Bounds on the lowest ²E′ and ⁴A₂′ levels of Li₃⁶⁺ (equilateral triangle, R = 1.5 bohr)

Three electrons move in the continuum around fixed nuclei: Li(1), Li(2) and Li(3) form an equilateral triangle of side R, where R = 1.5. In atomic units Ĥ = h₁ + h₂ + h₃ + 1/r₁₂ + 1/r₁₃ + 1/r₂₃, with h = −∇²/2 − 3/r_Li(1) − 3/r_Li(2) − 3/r_Li(3). Energies omit the nuclear repulsion, 3·9/1.5 = 18. The point group is D3h, with Li(1) at (0.87, 0, 0), Li(2) at (−0.43, 0.75, 0) and Li(3) at (−0.43, −0.75, 0). In each of the sectors ²E′ (transforming like x) and ⁴A₂′ (transforming like y(3x² − y²)), the levels are E₀ ≤ E₁ ≤ …, with each multiplet counted once. Enclose E₀.

Bounds are rounded outwards (lower ones and ρ down, upper ones up). Percentage gaps come from the printed numbers.

The simplest bound unites the centres. With the hydrogen-like g_A = −∇²/2 − 9/r_A, h = (1/3)g_Li(1) + (1/3)g_Li(2) + (1/3)g_Li(3), so dropping the repulsion and filling each g's shells gives at least −91.125 for doublets (1s² 2s) and −60.75 for quartets (1s 2s 2p). The states of h below −1.96 are counted by the eigenvalues above 1 of its Birman–Schwinger kernel. Expanding that in 1950 Sturmians, with a bound on the rest, shows that eigenvalue number 29 is at most 0.969, so there are only 28: 6×a₁′ + 6×e′ + 3×a₂″ + 3×e″ + a₂′. Gaussian orbitals |i⟩ approximate those, and 3×a₁′ + a₂′ + 3×e′ + e″ more allow for correlation. Bounds on their residuals prove h ≥ Σ eᵢ|i⟩⟨i| − 1.96(1 − P), where P projects on all 40. These are the main ones used below, with their radius about the centre of charge and their e:

orbital | √⟨r²⟩ | e
1a₁′ | 0.894 | −9.164
1e′ | 1.00 | −8.196
1a₂″ | 1.22 | −5.097
2a₁′ | 1.23 | −4.605
2e′ | 1.4 | −4.480
3e′ | 2.0 | −3.468

Without repulsion a configuration has its bare energy, the sum of its e. Bazley's projection restores part of the repulsion: by Cauchy–Schwarz, 1/r₁₂ is at least the operator that is (Q r₁₂ Q)⁻¹ on a set Q of orbital pairs and 0 elsewhere. One use of it is to split Ĥ into pairs, as half the sum of hᵢ + hⱼ + 2/rᵢⱼ. Each term is then above −15.951 (³E′) as a triplet and −16.500 (¹A₁′) as a singlet. That gives (3/4)(−15.951 − 16.500) ≥ −24.339 for doublets, which have on average 3/2 pairs of each kind, and (3/2)(−15.951) ≥ −23.927 for quartets, whose three pairs are all triplets. With the three projected repulsions kept together, a state with an electron outside P is only known to lie above the other two electrons' bound plus that electron's −1.96. That is a ceiling on the bounds, at −17.346 − 1.96 = −19.306 for doublets and −16.647 − 1.96 = −18.607 for quartets. With all pairs in Q, the sectors with the lowest bounds are:

sector | lowest configuration | bare | configurations | E₀ ≥
²E′ | (1a₁′)² 1e′ | −9.164 − 9.164 − 8.196 = −26.524 | 3878 | −23.912
²A₂′ | 1a₁′ (1e′)² | −9.164 − 8.196 − 8.196 = −25.556 | 1849 | −22.544
²A₁′ | 1a₁′ (1e′)² | −9.164 − 8.196 − 8.196 = −25.556 | 2024 | −22.497
²A₂″ | (1a₁′)² 1a₂″ | −9.164 − 9.164 − 5.097 = −23.425 | 1690 | −20.963
²E″ | 1a₁′ 1e′ 1a₂″ | −9.164 − 8.196 − 5.097 = −22.457 | 3233 | −20.224
⁴A₂′ | 1a₁′ (1e′)² | −9.164 − 8.196 − 8.196 = −25.556 | 903 | −23.460
⁴E″ | 1a₁′ 1e′ 1a₂″ | −9.164 − 8.196 − 5.097 = −22.457 | 1543 | −20.306
⁴A₁′ | 1a₁′ 1e′ 2e′ | −9.164 − 8.196 − 4.480 = −21.840 | 854 | −19.850
⁴E′ | 1a₁′ 1e′ 2a₁′ | −9.164 − 8.196 − 4.605 = −21.965 | 1746 | −19.753
⁴A₁″ | (1e′)² 1a₂″ | −8.196 − 8.196 − 5.097 = −21.489 | 763 | −19.409

The next bare energies in ²E′ are 1a₁′ (1e′)² at −25.556, (1e′)³ at −24.588 and (1a₁′)² 2e′ at −22.808. The next bare energies in ⁴A₂′ are 1a₁′ 1e′ 2e′ at −21.840, (1e′)² 2a₁′ at −20.997 and 1a₁′ 1e′ 3e′ at −20.828. With Q limited to pairs of the lowest orbitals (39 s in all), the ceiling and the first two levels' bounds are:

orbitals | ²E′ ceiling | E₀ ≥ | E₁ ≥ | ⁴A₂′ ceiling | E₀ ≥ | E₁ ≥
3 | −19.368 | −24.074 | −23.060 | −18.656 | −23.590 | −21.177
4 | −19.365 | −24.071 | −23.060 | −18.656 | −23.590 | −21.177
5 | −19.348 | −24.037 | −23.015 | −18.638 | −23.560 | −21.159
8 | −19.339 | −24.008 | −22.963 | −18.631 | −23.533 | −20.140
13 | −19.335 | −23.985 | −22.925 | −18.624 | −23.511 | −19.760
18 | −19.330 | −23.977 | −22.912 | −18.622 | −23.504 | −19.719
28 | −19.328 | −23.968 | −22.899 | −18.620 | −23.498 | −19.709
33 | −19.319 | −23.947 | −22.859 | −18.613 | −23.479 | −19.673
40 | −19.306 | −23.912 | −22.782 | −18.607 | −23.460 | −19.647

For a normalized ψ of K symmetrized correlated Gaussians, λ = ⟨Ĥ⟩ is an upper bound and r = (Ĥ − λ)ψ is the residual. If λ < ρ ≤ E₁, then (Ĥ − E₀)(Ĥ − ρ) ≥ 0, which gives Temple's E₀ ≥ λ − ‖r‖²/(ρ − λ). Even with half its kinetic energy, h is certified to stay above −15.2. So with T the electrons' kinetic energy and any s > 0, Ĥ + c ≥ (T + s)/2 for c = 45.6 + s/2. Dividing the product by Ĥ + c discounts the residual's short wavelengths, and gives the weighted bound E₀ ≥ λ − μ(ρ + c)/(ρ − λ) for a certified μ ≥ 2⟨r|(T + s)⁻¹|r⟩. Both norms are rounded up far enough to cover the rounding of λ.

²E′ has ρ = −22.782, s = 10 and c = 50.6:

K | λ | ‖r‖² | μ | Temple's bound | weighted bound | seconds
2 | −23.019 | 63.3 | 1.14 | −290.2 | −156.828 | 0.3
4 | −23.560 | 49.5 | 0.408 | −87.2 | −38.149 | 0.7
8 | −23.737 | 38.6 | 0.188 | −64.2 | −29.214 | 1.6
16 | −23.812 | 25.8 | 0.0728 | −48.9 | −25.779 | 4.4
32 | −23.842 | 15.7 | 0.0248 | −38.7 | −24.493 | 13
64 | −23.852 | 8.87 | 0.00658 | −32.15 | −24.024 | 59
128 | −23.8551 | 4.14 | 0.00146 | −27.72 | −23.8930 | 250

In the last row ρ − λ = 1.0731, so the weighted bound subtracts 0.00146·27.818/1.0731 ≤ 0.0379.

⁴A₂′ has ρ = −19.647, s = 10 and c = 50.6:

K | λ | ‖r‖² | μ | Temple's bound | weighted bound | seconds
1 | −22.489 | 78.6 | 1.56 | −50.2 | −39.480 | 0.2
2 | −23.220 | 63.3 | 0.435 | −41.0 | −26.989 | 0.5
4 | −23.378 | 41.7 | 0.120 | −34.6 | −24.374 | 0.9
8 | −23.427 | 19.9 | 0.0231 | −28.70 | −23.617 | 2.2
16 | −23.4380 | 10.5 | 0.00608 | −26.21 | −23.4877 | 5.4
32 | −23.44050 | 4.77 | 0.00117 | −24.70 | −23.45005 | 18
64 | −23.44094 | 2.98 | 0.000229 | −24.227 | −23.44281 | 72

In the last row ρ − λ = 3.79394, so the weighted bound subtracts 0.000229·30.953/3.79394 ≤ 0.00187.

Here are the lower bounds together. In brackets is each one's gap to the best upper bound, relative to the ionization energy (the ion's ground energy, from a separate trial function, less this level's upper bound: −17.318 + 23.855 = 6.537 for ²E′) and the mean electron repulsion (2.071 for ⁴A₂′).

method | ²E′ | ⁴A₂′
united centres | −91.125 (1029%) | −60.75 (1801%)
bare | −26.524 (41%) | −25.556 (102%)
pairs | −24.339 (7.4%) | −23.927 (23%)
Bazley, 40 orbitals | −23.912 (0.87%) | −23.460 (0.92%)
Temple | −27.72 (59%) | −24.227 (38%)
weighted | −23.8930 (0.58%) | −23.44281 (0.090%)
E₀ ∈ | [−23.8930, −23.8551] | [−23.44281, −23.44094]

⁴A₂′ − ²E′ is in [0.41229, 0.45206], and the first row whose bound on ⁴A₂′ proves that order is "Bazley, 40 orbitals". Adding 18 for the centres puts ²E′ above −5.893, at least 7.607 above separated ground-state Li²⁺ + Li²⁺ + Li²⁺ (−9/2 − 9/2 − 9/2 = −13.5). Adding 18 for the centres puts ⁴A₂′ above −5.443, at least 8.057 above separated ground-state Li²⁺ + Li²⁺ + Li²⁺. The lowest doublet is ²E′, as the same methods give ²A₂′ ≥ −22.544, ²A₁′ ≥ −22.497, ²A₂″ ≥ −20.963 and at least −20.224 in every other sector. The lowest quartet is ⁴A₂′, as the same methods give ⁴E″ ≥ −20.306, ⁴A₁′ ≥ −19.850, ⁴E′ ≥ −19.753 and at least −19.409 in every other sector. The last trial functions have these means, which are not bounds (Σ runs over the electrons or their pairs, and equivalent centres are averaged):

state | kinetic energy | r₁₂ | Σ1/rᵢⱼ | Σ1/r_Li(1)
²E′ | 12.526 | 1.47 | 2.389 | 4.308
⁴A₂′ | 14.309 | 1.57 | 2.071 | 4.425